The magnetization curve of the spin-(½, 3/2) Heisenberg bond-alternating chain

Each cell n ∈ ℤ has spins aₙ and bₙ of lengths ½ and 3/2 (ħ = 1), and

H = H₀ − h Sᶻ_total, with H₀ = Σₙ [aₙ·bₙ + 0.25 bₙ·aₙ₊₁].

Bound M, the ground state's Sᶻ per cell, for h ≥ 0.

Bounds on energies, M and h are rounded outwards (lower ones down, upper ones up). Widths come from the printed bounds.

Let e(h) be the ground-state energy per cell. At h = 2, the translates of

K = 0.75 a₁·b₁ + 0.25 a₂·b₂ + 0.25 b₁·a₂ − 1.25 aᶻ₁ − 0.75 aᶻ₂ − 1.25 bᶻ₁ − 0.75 bᶻ₂

add up to H. The cluster also holds a₃, which this operator leaves free but the sectors count. The lowest sectors of K begin at −3.3958 for total Sᶻ = 3/2 (20 states), −3.3964 for 5/2 (12), −3.3964 for 7/2 (5) and −3.0625 for 9/2 (1). So e(2) ≥ −3.397.

Below, L ≤ e comes in the same way from clusters of up to seven spins, with the best added operator that cancels between translates. These are separate certificates, which are not printed, and L(2) = −3.36017 improves on the bound from K. A matrix-product state with ⟨H₀⟩ ≤ ε and magnetization m (both rounded safely) gives e ≤ U = ε − hm, rounded up. Reversing all spins shows that M ≥ 0 for h > 0. A ground state at h is a trial state at h′, so (h′ − h)M ≤ U(h) − L(h′), and the best h′ on each side gives the last column. A cluster certificate proves M = 2 for h > 2.501.

h | ε | m | U | L | proved M
0 | −1.36012 | 1 | −1.36012 | −1.36019 | within ±1.01
0.2 | −1.36012 | 1 | −1.56012 | −1.56018 | 0.99965 to 1.00003
0.4 | −1.36012 | 1 | −1.76012 | −1.76017 | 0.99982 to 1.00004
0.6 | −1.36012 | 1 | −1.96012 | −1.96017 | 0.99988 to 1.00004
0.8 | −1.36012 | 1 | −2.16012 | −2.16017 | 0.99991 to 1.00005
1 | −1.36012 | 1 | −2.36012 | −2.36017 | 0.99993 to 1.00005
1.2 | −1.36012 | 1 | −2.56012 | −2.56017 | 0.99994 to 1.00007
1.4 | −1.36012 | 1 | −2.76012 | −2.76017 | 0.99995 to 1.00009
1.6 | −1.36012 | 1 | −2.96012 | −2.96017 | 0.99995 to 1.00013
1.8 | −1.36012 | 1 | −3.16012 | −3.16017 | 0.99996 to 1.00025
2 | −1.36012 | 1 | −3.36012 | −3.36017 | 0.99 to 1.17
2.2 | −0.6317 | 1.3438 | −3.588 | −3.5927 | 1.13 to 1.52
2.4 | 0.0627 | 1.6453 | −3.886 | −3.8905 | 1.46 to 1.89
2.6 | 0.9375 | 2 | −4.2625 | −4.2625 | 2

The trial energy −1.36012 − h exceeds L(0) by at most 0.00007 and L(2) by at most 0.00005, so 1 − 0.00007/h ≤ M ≤ 1 + 0.00005/(2 − h) in between. For 0.5 ≤ h ≤ 1.5, this keeps M within 0.99986 to 1.00010, where 1 is 1/2 of saturation. The trial state at h = 0 has, averaged over n, ⟨aᶻₙ⟩ = −0.308, ⟨bᶻₙ⟩ = 1.308, ⟨aₙ·bₙ⟩ = −1.220 and ⟨bₙ·aₙ₊₁⟩ = −0.561.

At h = 1, the rows 0 and 2 give (−1.36019 + 2.36012)/1 ≤ M ≤ (−2.36012 + 3.36017)/1. That interval depends on the cluster (a run of sites in the order a₁, b₁, a₂, …) as follows.

best of up to three clusters of each length, by the sum of both L | L(0) | L(2) | M(1) | width, as a part of saturation | time
b₁a₂b₂ | −1.374 | −3.472 | 0.98 to 1.12 | 7.0% | 0.1 s
a₁…b₂ | −1.3667 | −3.3667 | 0.993 to 1.007 | 0.70% | 0.1 s
b₁…b₃ | −1.3609 | −3.36098 | 0.9992 to 1.0009 | 0.085% | 0.3 s
a₁…b₃ | −1.36058 | −3.36058 | 0.99954 to 1.00046 | 0.046% | 0.7 s
first table (up to 7 spins) | −1.36019 | −3.36017 | 0.99993 to 1.00005 | 0.0060% | 5 s

The rounded table can't prove an exactly flat plateau, but it limits how wide one can be. A state of magnetization M has ⟨H₀⟩ ≥ L + hM for every row of the first table. To be a ground state it must lie at or below every trial energy, which is possible only between the fields listed here for chosen values of M.

M | ⟨H₀⟩ ≥ | lowest h | highest h
0 | −1.36019 | 0 | (−1.36012 + 1.36019)/1 ≤ 0.01
1 | −1.36017 | 0 | (−0.6317 + 1.36017)/(1.3438 − 1) ≤ 2.12